Choosing moments to bound the energy of a C₁₈H₁₄ hydrocarbon with three hexagons in the Pariser–Parr–Pople model

The molecule is C₁₈H₁₄, with the SMILES C=Cc1cccc2cc3c(C=C)cccc3cc12. Its 18 carbons, numbered in that order, have one π orbital each, and the 20 bonds are 1–2–…–12, 13–14–15–16–17–18, 3–18, 7–18, 9–16 and 10–13. The Hamiltonian is H = −Σ tᵢⱼhᵢⱼ + U Σ nᵢ↑nᵢ↓ + Σ Vᵢⱼ(nᵢ − 1)(nⱼ − 1), where hᵢⱼ = Σσ (c†ᵢσ cⱼσ + h.c.) hops along a bond. The hopping tᵢⱼ is 2.6 eV on 1–2 and 11–12, 2.2 eV on 2–3 and 10–11, and 2.4 eV on the other bonds, with U = 11.13 eV. The geometry is idealized as flat, with bonds of 1.4 Å, regular rings, radial bonds from the rings and 120° angles in the chains; 1–2–3–18 and 9–10–11–12 are trans. The last sum has each pair of atoms once. At r Å apart, Vᵢⱼ is the Mataga–Nishimoto form U/(1 + Ur/14.4) rounded to 0.01 eV, which at the shortest distances gives 5.35 eV at 1.40 Å, 3.87 eV at 2.425 Å and 3.52 eV at 2.80 Å.

E₀ is the lowest energy of this finite lattice model with 18 π electrons. Which of eight families of constraints raise a lower bound on it most?

Bounds are rounded outwards (lower ones down, upper ones up), and in the table of candidates, shares between 1.5% and 2% are rounded down. Unless stated otherwise, gaps and percentages come from the printed numbers.

The Hückel levels are ±5.909, ±5.089, ±3.795, ±3.764, ±3.180, ±2.514, ±2.400, ±1.745 and ±0.862 eV, so 18 free electrons close a shell below a gap of 1.724 eV, at a total of −58.52 eV. With the interaction, the best determinant found, which breaks spin symmetry with |n↑ − n↓| up to 0.57, gives E₀ ≤ −32.074 eV, and a matrix-product state of bond dimension 200 gives E₀ ≤ −36.136 eV. Their difference, 4.062 eV, serves as the correlation energy.

A ground state makes the matrix ⟨A†B⟩ positive semidefinite for A, B in any list of operators, and has ⟨A†(Σnᵢ − 18)⟩ = 0, so the least ⟨H⟩ under these conditions is a lower bound. The first list has 1, cᵢσ, nᵢ, nᵢ↑nᵢ↓, cᵢ↑cᵢ↓, the spins Sᵢ and their adjoints. Averaging over spin rotations, particle–hole conjugation and the twofold symmetry of H leaves 378 unknown moments, and the bound is −58.517 eV, which up to rounding is no better than dropping the interaction. No state has the optimal moments found. They make atom 2 empty, single and double with probabilities p₀ = 0.000, p₁ = 1.000 and p₂ = 0.000, for which Cauchy–Schwarz limits √(⟨h₁₂⟩² + ⟨h₂₃⟩²) to √(8p₁)(√p₀ + √p₂) = 0.00, yet they have √(1.835² + 0.771²) = 1.99.

At atom 3 the equations of motion are
  [c₃↑, H] = −2.2c₂↑ − 2.4c₄↑ − 2.4c₁₈↑ + 11.13n₃↓c₃↑ + φc₃↑,
  [n₃↓c₃↑, H] = 11.13n₃↓c₃↑ + φn₃↓c₃↑ − 2.2(n₃↓c₂↑ − S⁻₃c₂↓ + c†₂↓c₃↑c₃↓) − 2.4(n₃↓c₄↑ − S⁻₃c₄↓ + c†₄↓c₃↑c₃↓) − 2.4(n₃↓c₁₈↑ − S⁻₃c₁₈↓ + c†₁₈↓c₃↑c₃↓),
where φ = 5.35(n₂ − 1) + 5.35(n₄ − 1) + 5.35(n₁₈ − 1) + 3.87(n₁ − 1) + … is the potential of the other atoms.
They suggest some of these eight candidates, each taken together with adjoints, spin-rotated images and i ↔ j:
- Hubbard operators: nᵢ↓cᵢ↑ on the 18 atoms
- bond hops: c†ᵢσ cⱼσ′ on the 20 bonds
- spin-dressed electrons: Sᶻᵢcⱼ↑ + S⁻ᵢcⱼ↓ on the 20 bonds
- charge-dressed electrons: nᵢcⱼ↑ on the 20 bonds
- exchange operators: Sᵢ·Sⱼ on the 20 bonds
- spin-dressed Hubbard operators: Sᶻᵢ(nⱼ↓ − ½)cⱼ↑ + S⁻ᵢ(nⱼ↑ − ½)cⱼ↓ on the 20 bonds
- distant spin dressings: Sᶻᵢcₖ↑ + S⁻ᵢcₖ↓ on the 28 pairs i, k two bonds apart
- two-site density matrices: ρ ⪰ 0 on the 20 bonds

Each round tries every candidate left. The table gives the share of the remaining gap that it closes, and the best is kept. A row ends when its family is kept, and too large means over 3500 moments. We stop after six rounds. Figures for sets whose bounds aren't printed use unrounded values.

candidate | round 1 | round 2 | round 3 | round 4 | round 5 | round 6
Hubbard operators | 73% | 26% | 29%
bond hops | 81%
spin-dressed electrons | 0% | 27%
charge-dressed electrons | 51% | 2% | 9% | 30%
exchange operators | 0% | 0% | 1% | 0.1% | <0.1% | too large
spin-dressed Hubbard operators | 0% | 0% | 2% | 5% | 8%
distant spin dressings | 0% | 1% | 1.5% | 10% | too large | too large
two-site density matrices | 28% | 1% | 8% | 10% | 3% | 5%

round | added | moments | largest block | seconds for the kept set | E₀ ≥ | gap/correlation energy
1 | bond hops | 924 | 20 | 1.5 | −40.382 | 105%
2 | spin-dressed electrons | 1266 | 29 | 2.3 | −39.217 | 76%
3 | Hubbard operators | 1533 | 38 | 3.9 | −38.325 | 54%
4 | charge-dressed electrons | 2349 | 58 | 11 | −37.666 | 38%
5 | spin-dressed Hubbard operators | 3489 | 78 | 28 | −37.539 | 35%
6 | two-site density matrices | 3489 | 78 | 29 | −37.468 | 33%

The spin-dressed electrons work together with the bond hops: they raise the bound by under 0.001 eV in round 1, but by 1.165 eV in round 2. Once the bond hops are in, the gain from Hubbard operators falls from 16.250 eV to 1.096 eV. Leaving one family out of the final set multiplies its gap by 1.68 (bond hops), 1.53 (spin-dressed electrons), 1.78 (Hubbard operators), 1.35 (charge-dressed electrons), 1.12 (spin-dressed Hubbard operators) and 1.05 (two-site density matrices).

Here are some uncertified moments of the optima found, beside the symmetry-averaged trial state's. Some spin correlations are left out.

moment | round 1 | round 2 | round 6 | trial state
⟨n₁↑n₁↓⟩ | 0.122 | 0.122 | 0.126 | 0.130
⟨n₂↑n₂↓⟩ | 0.139 | 0.141 | 0.148 | 0.147
⟨n₃↑n₃↓⟩ | 0.146 | 0.151 | 0.166 | 0.170
⟨n₄↑n₄↓⟩ | 0.138 | 0.140 | 0.152 | 0.161
⟨n₅↑n₅↓⟩ | 0.139 | 0.142 | 0.153 | 0.162
⟨n₆↑n₆↓⟩ | 0.136 | 0.138 | 0.149 | 0.156
⟨n₇↑n₇↓⟩ | 0.155 | 0.154 | 0.177 | 0.184
⟨h₁₂⟩ | 1.562 | 1.584 | 1.619 | 1.657
⟨h₂₃⟩ | 0.811 | 0.769 | 0.698 | 0.626
⟨h₃₄⟩ | 1.202 | 1.212 | 1.225 | 1.293
⟨h₃,₁₈⟩ | 1.060 | 0.990 | 0.950 | 0.904
⟨h₄₅⟩ | 1.188 | 1.143 | 1.119 | 1.064
⟨h₅₆⟩ | 1.249 | 1.274 | 1.281 | 1.353
⟨h₆₇⟩ | 1.104 | 1.040 | 1.019 | 0.947
⟨S₁·S₂⟩ | – | −0.460 | −0.483 | −0.498
⟨S₂·S₃⟩ | – | −0.109 | −0.107 | −0.077
⟨S₃·S₄⟩ | – | −0.266 | −0.297 | −0.300
⟨S₃·S₁₈⟩ | – | −0.156 | −0.170 | −0.141
⟨S₄·S₅⟩ | – | −0.244 | −0.256 | −0.207
⟨S₅·S₆⟩ | – | −0.304 | −0.326 | −0.331

With the multipliers checked in interval arithmetic, the families kept give −37.468 ≤ E₀ ≤ −36.136 eV.